Eight neutrons in the 0i13/2 shell with pairing and a quadrupole force: bounds on the lowest I = 19 level

Eight neutrons occupy one j = 13/2 orbit, a finite basis of 14 states, as in the simplest model of ¹⁹⁰Pb on a ¹⁸²Pb core. In MeV,
H = −3 n₀ − 0.82 n₂ − 0.44 n₄ + 0.02 n₆ + 0.41 n₈ + 0.48 n₁₀ − 0.05 n₁₂,
where n_J counts the pairs of angular momentum J = 0, 2, …, 12. The pair energies are those of a quadrupole–quadrupole attraction, rounded, with a further 2 MeV of attraction for J = 0. Bound E, the lowest of the two levels with total spin I = 19.

Bounds are rounded outwards (lower ones down, upper ones up), and the certificate's collected terms down. Gaps and percentages come from the printed numbers.

⟨H⟩ depends only on the mean n_J ≥ 0, so minimizing it under any conditions that every state obeys bounds E from below. There are 8·7/2 = 28 pairs, so E ≥ 28·(−3) = −84. Written as a sum over pairs, I² fixes X = 6 n₂ + 20 n₄ + 42 n₆ + 72 n₈ + 110 n₁₀ + 156 n₁₂ at I(I + 1) + 8·6·j(j + 1) = 380 + 2340 = 2720. These sum rules give −32.57, at n₀ = 412/39 and n₁₂ = 680/39.

The square of the rank-k multipole operator (k = 2, …, 13) can't be negative. Recoupled into pairs, it is G_k = 8 + 2 Σ R_k(J) n_J ≥ 0, with R_k(J) = −14{13/2 13/2 J; 13/2 13/2 k} (a 6j symbol). The six holes form pairs too. In a channel of w = 2J + 1 states, reordering the operators counts h_J = n_J + w(1 − 2·8/14) ≥ 0 of them, so n₀ ≥ 1/7, n₂ ≥ 5/7, n₄ ≥ 9/7, n₆ ≥ 13/7, n₈ ≥ 17/7, n₁₀ ≥ 3 and n₁₂ ≥ 25/7. With v particles unpaired (the seniority), the quasi-spin Casimir gives n₀ = (8 − v)(8 − v)/28. Only v = 6 occurs here, so n₀ = 1/7.

Of these 20 inequalities the minimum violates twelve. Each step imposes the violated one that raises the bound most. Only the closest runners-up are named, and bounds come from the unrounded minima.
1. G₃ = 8 − (48620 n₀ + 31603 n₂ + 2105 n₄ − 19994 n₆ − 16654 n₈ + 10725 n₁₀ + 17303 n₁₂)/24310 is −25.5 there. Imposing G₃ ≥ 0 gives E ≥ −9.61, at n₀ ≈ 3.026, n₆ ≈ 10.316 and n₁₂ ≈ 14.659. In its place, n₀ ≤ 1/7 would give −10.17, G₁₃ (which was −13) would give −11.29 and G₅ (which was −27) would give −11.57.
2. Imposing n₀ ≤ 1/7 gives E ≥ −4.67, at n₀ = 1/7, n₄ ≈ 8.10, n₆ ≈ 4.59 and n₁₂ ≈ 15.16. In its place, G₅ (which was −9.5) would give −5.81, G₁₁ (which was −6.5) would give −6.98 and n₁₀ ≥ 3 would give −7.16.
3. G₄ = 8 + (7956 n₀ + 3519 n₂ − 2263 n₄ − 3006 n₆ + 1494 n₈ + 2349 n₁₀ − 3861 n₁₂)/3978 is −14.5 there. Imposing G₄ ≥ 0 gives E ≥ −1.73, at n₀ = 1/7, n₂ ≈ 4.49, n₆ ≈ 3.00, n₈ ≈ 7.27 and n₁₂ ≈ 13.10. In its place, n₁₀ ≥ 3 would give −2.75.
4. G₅ = 8 − (184756 n₀ + 39083 n₂ − 81415 n₄ − 2886 n₆ + 64614 n₈ − 60159 n₁₀ + 73931 n₁₂)/92378 is −9.66 there. Imposing G₅ ≥ 0 gives E ≥ −0.38, at n₀ = 1/7, n₂ ≈ 1.60, n₄ ≈ 5.12, n₈ ≈ 6.43, n₁₀ ≈ 3.25 and n₁₂ ≈ 11.46. In its place, n₁₀ ≥ 3 would give −0.78.
5. G₆ = 8 + (41990 n₀ − 969 n₂ − 15865 n₄ + 13521 n₆ − 3489 n₈ − 2425 n₁₀ − 10153 n₁₂)/20995 is −2.64 there. Imposing G₆ ≥ 0 gives E ≥ −0.26, at n₀ = 1/7, n₂ ≈ 2.102, n₄ ≈ 3.545, n₆ ≈ 1.917, n₈ ≈ 5.102, n₁₀ ≈ 3.938 and n₁₂ ≈ 11.253. In its place, n₆ ≥ 13/7 would give −0.26.
Now all 20 hold. For a certificate, subtract the conditions with rounded multipliers, collect terms, and give all 28 pairs the lowest coefficient:
H ≥ H − 0.466 G₃ − 2.01 (1/7 − n₀) − 0.329 G₄ − 0.164 G₅ − 0.0447 G₆ − 0.00792 (X − 2720)
≥ 13.2256 − 0.4774 n₀ − 0.4814 n₂ − 0.4817 n₄ − 0.4813 n₆ − 0.4810 n₈ − 0.4816 n₁₀ − 0.4817 n₁₂
≥ 13.2256 − 28·0.4817 ≥ −0.27. The unrounded certificate, which isn't printed, proves the stronger −0.26.
Leaving out one group at a time, the linear program falls to −4.10 without the odd-rank G_k, to −2.30 without seniority and to −1.90 without the even-rank G_k, and can spare the hole pairs.

Trial states in this sector bound E from above. The best I = 19 vector in 7 determinants (20 ms), with n_J ≈ 0.14, 1.37, 2.20, 3.54, 4.90, 6.66, 9.19, gives E ≤ 2.30. (A state of greatest G₂ does as well, to two decimals.) The best vector's excess of 2.57 MeV over −0.27 comes from the certificate's terms (multiplier times value in the unrounded state), led by 0.466·2.54 for G₃ (46%), 0.329·2.42 for G₄ (31%), 0.164·2.73 for G₅ (17%) and 0.0447·2.82 for G₆ (5%). The other 1% is rounding and smaller terms.

For O of the form a†a†a† (T1) or a†a†a (T2), the three-body terms of O†O + OO† ≥ 0 cancel, which leaves 34 matrix conditions on the n_J, of size ≤ 7. Step 5 violates 16, above all T2 at rank 7/2. That one implies 8 n₀ + 13 n₂ + 26 n₄ + 20 n₆ + 7 n₈ + 119 n₁₀ − 91 n₁₂ ≥ 0, where step 5 has −361, and this cut alone gives 0.40. With all 34, a minimum (uncertified) has n_J ≈ 0.14, 1.87, 2.34, 3.35, 4.28, 6.22, 9.80.
conditions | E ≥ | gap | time
sum rules | −32.57 | 1002% | <1 ms
linear program | −0.26 | 74% | 3 ms
+ T1 | 0.03 | 65% | 20 ms
+ T2 | 1.32 | 28% | 70 ms
Gaps to the upper bound are shares of the 3.48 MeV spread of the pair energies. So 1.32 ≤ E ≤ 2.30 MeV, with the lower bound from the T2 row, whose own certificate isn't printed.

Nearby spins have these numbers of levels, two lower bounds and upper bound.
I | levels | linear program | + T1, T2 | E ≤
15 | 5 | −2.21 | −0.54 | 0.83
16 | 6 | −1.96 | −0.31 | 0.63
17 | 3 | −1.69 | −0.06 | 0.94
18 | 4 | −1.40 | 0.20 | 1.02
19 | 2 | −0.26 | 1.32 | 2.30
20 | 2 | −0.78 | 0.76 | 1.11
21 | 1 | 0.39 | 1.91 | 3.13
22 | 1 | 0.74 | 2.23 | 2.50
A further trial vector, of unrestricted spin, puts the ground state at or below −4.93. Run on all 24 possible spins, listed or not, the linear program leaves I = 0, 2, 4 or 6 for it, the least bound among the rest being −4.80 at I = 8. Adding T1 and T2 proves that I = 0, the least bound among the rest being −4.80 at I = 8, where only the linear program was run.